Inner projections for two electrons on a 3-sphere, with screened Coulomb repulsion

Two electrons on the surface of a 3-sphere in ℝ⁴ have H = −½(∇₁² + ∇₂²) + V, with V = 2/(r + r³) along the chord r, for unit radius. E is the lowest level of symmetry ¹P°, whose states are functions of r times z₁ + z₂.

Bounds are rounded outwards (lower ones down, upper ones up). Gaps come from the printed numbers.

Write the state as f(r) times the free state with orbital momenta 0 and 1. On f, H = 3/2 + K + V, and means ⟨…⟩ have the weight r²(4 − r²)^(3/2) on [0, 2]. Here Krᵏ = ¼k(k + 6) rᵏ − k(k + 1) rᵏ⁻², so Kr = −2/r + (7/4)r and Kr² = −6 + 4r². Its levels are 0, 4, 10, … ⟨Krᵏ⟩ = 0 and ⟨r⟩ = μ = (128/35)/π ≈ 1.164105 give ⟨r⁻¹⟩ = (7/8)μ, ⟨r²⟩ = 3/2, ⟨r³⟩ = (16/9)μ, ⟨r⁴⟩ = 3, ⟨r⁵⟩ = (128/33)μ, ⟨r⁶⟩ = 7 and ⟨r⁷⟩ = (4096/429)μ.

Schwarz's inequality gives V ≥ |g⟩⟨g|/⟨g²/V⟩ for any g. Choosing g = (K − ε)f makes this weaker repulsion solvable: it lifts as many of K's levels above ε as the quadratic form G = ⟨fg⟩ + ⟨g²/V⟩ has negative directions. Try f = 1 + r, with Kf = −2/r + (7/4)r and 1/V = (r + r³)/2:
⟨f²⟩ = ⟨1 + 2r + r²⟩ = 1 + 2μ + 3/2 = 5/2 + 2μ
⟨f Kf⟩ = ⟨−2/r − 2 + (7/4)r + (7/4)r²⟩ = −(7/4)μ − 2 + (7/4)μ + 21/8 = 5/8
⟨(r + r³)f²⟩ = ⟨r + 2r² + 2r³ + 2r⁴ + r⁵⟩ = μ + 3 + (32/9)μ + 6 + (128/33)μ = 9 + (835/99)μ
⟨(r + r³)f Kf⟩ = ⟨−2 − 2r − (1/4)r² − (1/4)r³ + (7/4)r⁴ + (7/4)r⁵⟩ = 23/8 + (430/99)μ
⟨(r + r³)(Kf)²⟩ = ⟨4/r − 3r − (63/16)r³ + (49/16)r⁵⟩ = (7/2)μ − 3μ − 7μ + (392/33)μ = (355/66)μ.
So G ≈ 3.7557 − 12.759ε + 9.4092ε², negative from 0.432 to 0.924. Hence E − 3/2 ≥ 0.924.

At ε = 0.927, one level must be lifted:
f = 1 + 1.3r − 0.079r²
g = −2.6/r − 0.453 + 1.0699r − 0.242767r²
⟨fg⟩ ≈ ⟨−2.6/r − 3.833 + 0.6864r + 1.18389r² − 0.400119r³ + 0.0191786r⁴⟩ ≈ −4.67698
⟨g²/V⟩ ≈ ⟨3.38/r + 1.1778 + 0.700865r + 1.32433r² − 1.99682r³ − 0.113207r⁴ + 0.711784r⁵ − 0.259736r⁶ + 0.0294679r⁷⟩ ≈ 4.67424.
G ≈ −0.00274 < 0, so E − 3/2 ≥ 0.927. Bazley's projection on 1, 2, 4, 8 and 16 of K's eigenfunctions gives 0.618, 0.832, 0.909, 0.9238 and 0.92694.

Building f from the first n of 1, r, r², …, with Rayleigh–Ritz in the same, encloses E − 3/2. Gaps are relative to V's shift of this level, about 0.928.
n | lower | upper | gap | time
2 | 0.9244 | 0.9283 | 0.42% | 40 ms
3 | 0.92757 | 0.92797 | 0.043% | 10 ms
4 | 0.92780 | 0.92794 | 0.015% | 10 ms
6 | 0.92792760 | 0.92792786 | 2.8×10⁻⁵% | 20 ms
8 | 0.927927823 | 0.927927842 | 2.0×10⁻⁶% | 40 ms
So 2.427927823 ≤ E ≤ 2.427927842.